Ground-state energy in 3 dimensions of jellium with the softened repulsion 1/√(r² + 2)

Identical classical particles lie in 3 dimensions at mean density 1, with the pair energy v(r) = 1/√(r² + 2). A uniform neutralizing background removes the k = 0 Fourier component. Bound e₀, the infimum of the energy per particle e over all periodic configurations, with any cell and any number of particles in it.

Bounds are rounded outwards (lower ones down, upper ones up). Gaps come from the printed bounds.

The potential is a mixture of Gaussians, v = ∫ exp(−τr²) dμ with dμ = τ^(−1/2) exp(−2τ) dτ/√π. Each is positive and has a positive transform, so it contributes at least the larger of 0 and [(π/τ)^(3/2) − 1]/2, before the background is subtracted. So split v at τ = π into the narrow part s and the wide part w, with ŵ(k) = ∫₀^π (π/τ)^(3/2) exp(−π²k²/τ) dμ. Poisson summation gives
e = b + ½ Σ n s(r) + ½ Σ m ŵ(k),
where n is the mean number of partners at distance r, m ≥ 0 is the Bragg intensity at |k| > 0 (1 for each reciprocal vector of a lattice), and transforms use exp(−2πik·x). Both sums are nonnegative, as in Onsager's argument, so e₀ ≥ b = [−ŝ(0) − w(0)]/2 ≈ (−0.00023117 − 0.70682906)/2, which rounds down to −0.35353012.

Crystals, with both sums taken over all shells and their tails bounded:
crystal | first two r (n) | ½ Σ n s | first two k (m) | ½ Σ m ŵ | e, at most
bcc | 1.091 (8), 1.26 (6) | 0.0000202 | 1.122 (12), 1.587 (6) | 0.0002479 | −0.3532620
fcc | 1.122 (12), 1.587 (6) | 0.00002014 | 1.091 (8), 1.26 (6) | 0.00025940 | −0.3532505
ideal hcp | 1.122 (12), 1.587 (6) | 0.00002014 | 1.029 (1.5), 1.091 (2) | 0.00026193 | −0.3532480
A15 | 1 (1.5), 1.118 (6) | 0.0000209 | 1 (1.5), 1.118 (6) | 0.0002875 | −0.3532217
simple cubic | 1 (6), 1.414 (12) | 0.00002614 | 1 (6), 1.414 (12) | 0.00048001 | −0.3530239
diamond | 0.866 (4), 1.414 (12) | 0.0000407 | 0.866 (4), 1.414 (12) | 0.0013584 | −0.3521310

The sums can't both be small. For any radial Schwartz function g, Σ n g(r) − Σ m ĝ(k) = ĝ(0) − g(0), so g ≤ s and ĝ ≥ −ŵ give Cohn and Kumar's bound e₀ ≥ b + [ĝ(0) − g(0)]/2. One shell, the same in r and k, satisfies this identity for every cubic in x = πr² times e⁻ˣ if 8x² − 42x + 35 = 0 and n = m = eˣ/((4/3)x − 1). The larger root is x = 4.211, so r = 1.1578 and n = 14.61. A cubic can thus gain at most (14.61/2)(2.528×10⁻⁶ + 2.795×10⁻⁵), which rounds up to 0.000223. With x = πr² and y = πk², the transform takes x, x², x³ times e⁻ˣ to 1.5 − y, 3.75 − 5y + y², 13.125 − 26.25y + 10.5y² − y³ times e⁻ʸ. So
g = (−0.00164 − 0.00015x + 0.000376x² − (5.68×10⁻⁵)x³) e⁻ˣ has
ĝ = (−0.0012005 − 0.000239y − 0.0002204y² + (5.68×10⁻⁵)y³) e⁻ʸ.
Interval arithmetic proves both inequalities for this pair, which gains 0.00021975: e₀ ≥ −0.353311.

Optimized polynomials, verified in the same way. Gaps are relative to the correlation energy, 0.3533, by which the upper bound undercuts the 0 of uncorrelated particles. The shells (uncertified) are the first with a weight over 0.001 in the relaxed optimum, the cheapest n, m ≥ 0 that obey Poisson's formula to that degree. No configuration need have them.
degree | r (n) | k (m) | lower bound | gap | seconds
3 | 1.158 (14.6) | 1.158 (14.6) | −0.3533075 | 0.013% | 0.1
7 | 1.144 (13.5), 1.918 (33.5) | 1.144 (13.5), 1.918 (33.5) | −0.3532901 | 0.0080% | 0.2
11 | 1.142 (13.4), 1.886 (27.8) | 1.142 (13.4), 1.886 (27.8) | −0.3532886 | 0.0075% | 0.3
19 | 1.142 (13.4), 1.871 (25) | 1.142 (13.4), 1.871 (25) | −0.3532880 | 0.0074% | 0.3
31 | 1.142 (13.4), 1.871 (24.9) | 1.142 (13.4), 1.871 (24.9) | −0.3532880 | 0.0074% | 0.5
So −0.3532880 ≤ e₀ ≤ −0.3532620.

On the bcc crystal, the slack n (s − g)/2 or m (ŵ + ĝ)/2 of the last g is shared as 20.6% at r = 1.091, 33.2% at r = 1.26, 2.6% at r = 1.782, 9.0% at k = 1.122, 31.4% at k = 1.587, 1.1% at k = 1.944 and 2.1% farther out.

With the g of degree 31, Σ n (s − g) is at most twice the gap of 2.60×10⁻⁵ in any configuration at least as good as the best crystal here. For r ≤ 0.9, s − g ≥ 5.9×10⁻⁵, so a particle averages at most 0.89 partners there, where an ideal gas has 3.1.